A renormalized lower bound for a spin-½ chain with XXX, YXY and ZZZ terms

Each site n ∈ ℤ has a spin ½, with Pauli matrices Xₙ, Yₙ, Zₙ, and

H = Σₙ [XₙXₙ₊₁Xₙ₊₂ − 0.5 YₙXₙ₊₁Yₙ₊₂ − 0.75 ZₙZₙ₊₁Zₙ₊₂].

Bound the ground-state energy per site, e, by consistent marginals that a matrix-product tensor compresses.

Bounds are rounded outwards (lower ones down, upper ones up). Gaps come from the printed numbers.

Take the matrix-product state with A(↑) = [[25, 7], [7, 18]] and A(↓) = [[−20, 10], [10, 0]]. On the entries 11, 12, 22 of a symmetric M, its transfer map M → ΣAMAᵀ is [[1025, −50, 149], [−25, 599, 126], [149, 252, 324]], with leading eigenvalue 1055.36. Contracting with the fixed point [[0.830, 0.001], [0.001, 0.170]] (shown rounded) on both sides gives ⟨XₙXₙ₊₁Xₙ₊₂⟩ = −0.8480, ⟨YₙXₙ₊₁Yₙ₊₂⟩ = 0.1022 and ⟨ZₙZₙ₊₁Zₙ₊₂⟩ = 0.2220, so e ≤ −1.065. Bond dimension χ = 48 gives e ≤ −1.147. The best product state found has −1.000, which puts the correlation energy at about 0.147. Gaps to −1.147, in brackets below, are fractions of that.

Minimizing the energy over density matrices of a window whose left and right marginals agree gives e ≥ −1.678 on 3 sites (361%), −1.458 on 4 (212%), −1.290 on 5 (97%), −1.290 on 6 (97%) and −1.195 on 7 (33%), the last in 2 s.

Beyond six sites, keep only ω = (1⊗W⊗1)ρ(1⊗W⊗1)ᵀ, of side 4χ², where W sends the inner spins to the product of their matrices: ↑↑ → [[674, 301], [301, 373]], ↑↓ → [[−430, 250], [40, 70]], ↓↑ → [[−430, 40], [250, 70]], ↓↓ → [[500, −200], [−200, 100]], and so on. If R and L multiply in one more spin's matrix on the right and on the left, the next length's ω′ ⪰ 0 has tr_right ω′ = (1⊗R)ω(1⊗R)ᵀ and tr_left ω′ = (L⊗1)ω(L⊗1)ᵀ. The true state meets all these conditions whatever the tensor, so each entry below is a lower bound on e. A column ends when it stalls, closes the gap or grows costly.

sites | side of ρ | the tensor above | a χ = 3 tensor with energy −1.127 | a χ = 4 tensor with energy −1.137
8 | 256 | −1.262 (78%), 0.2 s | −1.198 (35%), 0.5 s | −1.195 (33%), 5 s
12 | 4096 | −1.256 (74%), 0.3 s | −1.190 (29%), 1 s | −1.186 (27%), 19 s
16 | 65536 | −1.254 (73%), 0.4 s | −1.186 (27%), 2 s | −1.177 (20%), 23 s
24 | 2²⁴ | not run | −1.186 (27%), 6 s | −1.174 (18%), 37 s

Compression leaves a gap of 0.027 at best in this table, 1.8 times smaller than the 0.048 of seven full sites. A random χ = 2 tensor gives −1.239 (63%) on 12 sites, which beats the tensor above there. Altogether −1.174 ≤ e ≤ −1.147. The lower bound comes from the table's entry for 24 sites and χ = 4, and the upper from the state with χ = 48, by separate certificates that are not printed.

uncertified mean | optimum on 24 sites, χ = 4 | a trial state of large χ
XₙXₙ₊₁Xₙ₊₂ | −0.6944 | −0.5402
YₙXₙ₊₁Yₙ₊₂ | 0.2275 | 0.2907
ZₙZₙ₊₁Zₙ₊₂ | 0.4878 | 0.6165